Building the Kantorovich potential of four electrons on 11 sites of a simple cubic lattice

A finite lattice model has four electrons, at most one per site. The sites are A (3,1,0), B (3,0,1), C (2,1,1), D (3,1,1), E (4,1,1), F (2,0,2), G (3,0,2), H (0,1,2), J (1,1,2), K (2,1,2), L (2,1,3). The softened Coulomb pair energy 180/(r + 1) is rounded to w = 90, 75, 66, 60, 56, 52, 47, 43, 42, 39, 35 at squared distances r² = 1, 2, 3, 4, 5, 6, 8, 10, 11, 13, 17. The mean occupations are ρ = A 0.6, B 0.1, C 0.2, D 0.3, E 0.5, F 0.5, G 0.3, H 0.5, J 0.4, K 0.2, L 0.4. A plan is a mixture of configurations (lists of occupied sites) with these means, and V is the least mean repulsion of any plan. No quantum state with these occupations has less.

The pair energies are
   B  C  D  E  F  G  H  J  K  L
A 75 75 90 75 52 56 39 47 56 43
B    75 90 75 75 90 42 52 66 52
C       90 60 75 66 56 75 90 60
D          90 66 75 43 56 75 56
E             52 66 35 43 56 47
F                90 56 75 90 75
G                   43 56 75 66
H                      90 60 56
J                         90 75
K                            90

Given any potential u on the sites, call a configuration's repulsion minus its sum of u its net energy. If c is the lowest of the 330 net energies, averaging gives V ≥ c + Σ u_i ρ_i. Start from the Hartree potential Σ_{j≠i} w_ij ρ_j, rounded: u = A 197, B 265, C 267, D 263, E 202, F 233, G 242, H 181, J 234, K 278, L 217. The lowest are BDHK, BDJK, with c = 376 − 265 − 263 − 181 − 278 = −611, so V ≥ −611 + 893.6 = 282.6.

If every lowest configuration has at most k electrons in a set S, but ρ(S) > k, raising u on S by δ gains δ(ρ(S) − k), until a fuller configuration ties. Each step scans many sets for an S with a large gain. It lists the configurations that are lowest, then one that ties with them soonest and its present net energy.
1. S = AEFGHL has ρ = 2.8 but gets at most 1 from BDHK, BDJK. DGHK has 2 there, at 371 − 263 − 242 − 181 − 278 = −593, so δ = 18. Now u = (215, 265, 267, 263, 220, 251, 260, 199, 234, 278, 235), c = −629, V ≥ 315.
2. S = ADEF has ρ = 1.9 but gets 1 from BDHK, DGHK. DEFH has 3 there, at 342 − 263 − 220 − 251 − 199 = −591, so δ = 38/2 = 19. Now u = (234, 265, 267, 282, 239, 270, 260, 199, 234, 278, 235), c = −648, V ≥ 332.1.
3. S = ACHJL has ρ = 2.1 but gets 1 from BDHK, DEFH, DGHK. AGHK has 2 there, at 329 − 234 − 260 − 199 − 278 = −642, so δ = 6. Now u = (240, 265, 273, 282, 239, 270, 260, 205, 240, 278, 241), c = −654, V ≥ 338.7.
4. S = AEHJL has ρ = 2.4 but gets at most 2 from AGHK, BDHK, BDHL, CEFL, DEFH, DGHK. AEFL has 3 there, at 344 − 240 − 239 − 270 − 241 = −646, so δ = 8. Now u = (248, 265, 273, 282, 247, 270, 260, 213, 248, 278, 249), c = −670, V ≥ 341.9.
5. S = CDGJ has ρ = 1.2 but gets at most 1 from AEFL, AGHK, BDHL, CEFL, DEFH. CEGH has 2 there, at 326 − 273 − 247 − 260 − 213 = −667, so δ = 3. Now u = (248, 265, 276, 285, 247, 270, 263, 213, 251, 278, 249), c = −673, V ≥ 342.5.
6. S = ACDJ has ρ = 1.5 but gets 1 from AGHK, BDHL, CEFL, CEGH, DEFH. AEFJ has 2 there, at 344 − 248 − 247 − 270 − 251 = −672, so δ = 1. Now u = (249, 265, 277, 286, 247, 270, 263, 213, 252, 278, 249), c = −674, V ≥ 343.
7. S = ACDFGHJL has ρ = 3.2 but gets 3 from AEFJ, AGHK, BDHL, CEFL, CEGH, DEFH. ACGL has 4 there, at 366 − 249 − 277 − 263 − 249 = −672, so δ = 2. Now u = (251, 265, 279, 288, 247, 272, 265, 215, 254, 278, 251), c = −680, V ≥ 343.4.
8. S = ACDEHJKL has ρ = 3.1 but gets 3 from ACGL, ADFH, ADFL, AEFJ, AGHK, BDHL, CEFL, CEGH, DEFH, DGHL. ADHL has 4 there, at 327 − 251 − 288 − 215 − 251 = −678, so δ = 2. Now u = (253, 265, 281, 290, 249, 272, 265, 217, 256, 280, 253), c = −686, V ≥ 343.6.
9. S = CDJK has ρ = 1.1 but gets 1 from ACGL, ADFH, ADFL, ADHL, AEFJ, AGHK, BDHL, CEFL, CEGH, CEHL, DEFH, DGHL. ADFJ has 2 there, at 386 − 253 − 290 − 272 − 256 = −685, so δ = 1. Now u = (253, 265, 282, 291, 249, 272, 265, 217, 257, 281, 253), c = −687, V ≥ 343.7.

The lowest configurations can now be mixed into ρ, and such a plan attains the bound:
probability | configuration | repulsion | sum of u
0.3 | AEFJ | 75 + 52 + 47 + 52 + 43 + 75 = 344 | 1031
0.2 | AGHK | 56 + 39 + 56 + 43 + 75 + 60 = 329 | 1016
0.1 | ADFJ | 90 + 52 + 47 + 66 + 56 + 75 = 386 | 1073
0.1 | BDHL | 90 + 42 + 52 + 43 + 56 + 56 = 339 | 1026
0.1 | CEFL | 60 + 75 + 60 + 52 + 47 + 75 = 369 | 1056
0.1 | CEHL | 60 + 56 + 60 + 35 + 47 + 56 = 314 | 1001
0.1 | DGHL | 75 + 43 + 56 + 43 + 66 + 56 = 339 | 1026
Hence V = 0.3·344 + 0.2·329 + 0.1·386 + 0.1·339 + 0.1·369 + 0.1·314 + 0.1·339 = 343.7, which is 102.52 below the mean field, Σ_{i<j} w_ij ρ_i ρ_j = 446.22. Relative to that 102.52, the gap was 60% initially, 11% after step 2, 1.2% after step 5, 0.29% after step 7 and 0.098% after step 8.

Since c doesn't depend on ρ, the same u is a tangent bound for every other density:
charge moved | tangent bound | exact | an optimal plan
0.1 from E to G | 343.7 + 0.1·16 = 345.3 | 345.6 | 0.2 AEFJ + 0.2 AGHK + 0.1 ADFJ + 0.1 AGJL + 0.1 BDHL + 0.1 CEFH + 0.1 CEFL + 0.1 DGHL
0.2 from H to D | 343.7 + 0.2·74 = 358.5 | 359.2 | 0.3 DEFJ + 0.2 AGHK + 0.1 ACGL + 0.1 ADFL + 0.1 ADHL + 0.1 AEFJ + 0.1 BCEL
0.4 from E to L | 343.7 + 0.4·4 = 345.3 | 350.8 | 0.3 DFHL + 0.2 AGJL + 0.1 ABJL + 0.1 ACFL + 0.1 AFHK + 0.1 AGHK + 0.1 CEJL
0.5 from E to C | 343.7 + 0.5·33 = 360.2 | 369.9 | 0.3 ACGJ + 0.2 AFHK + 0.1 ACFL + 0.1 BCJL + 0.1 CDFH + 0.1 CDHL + 0.1 DFHL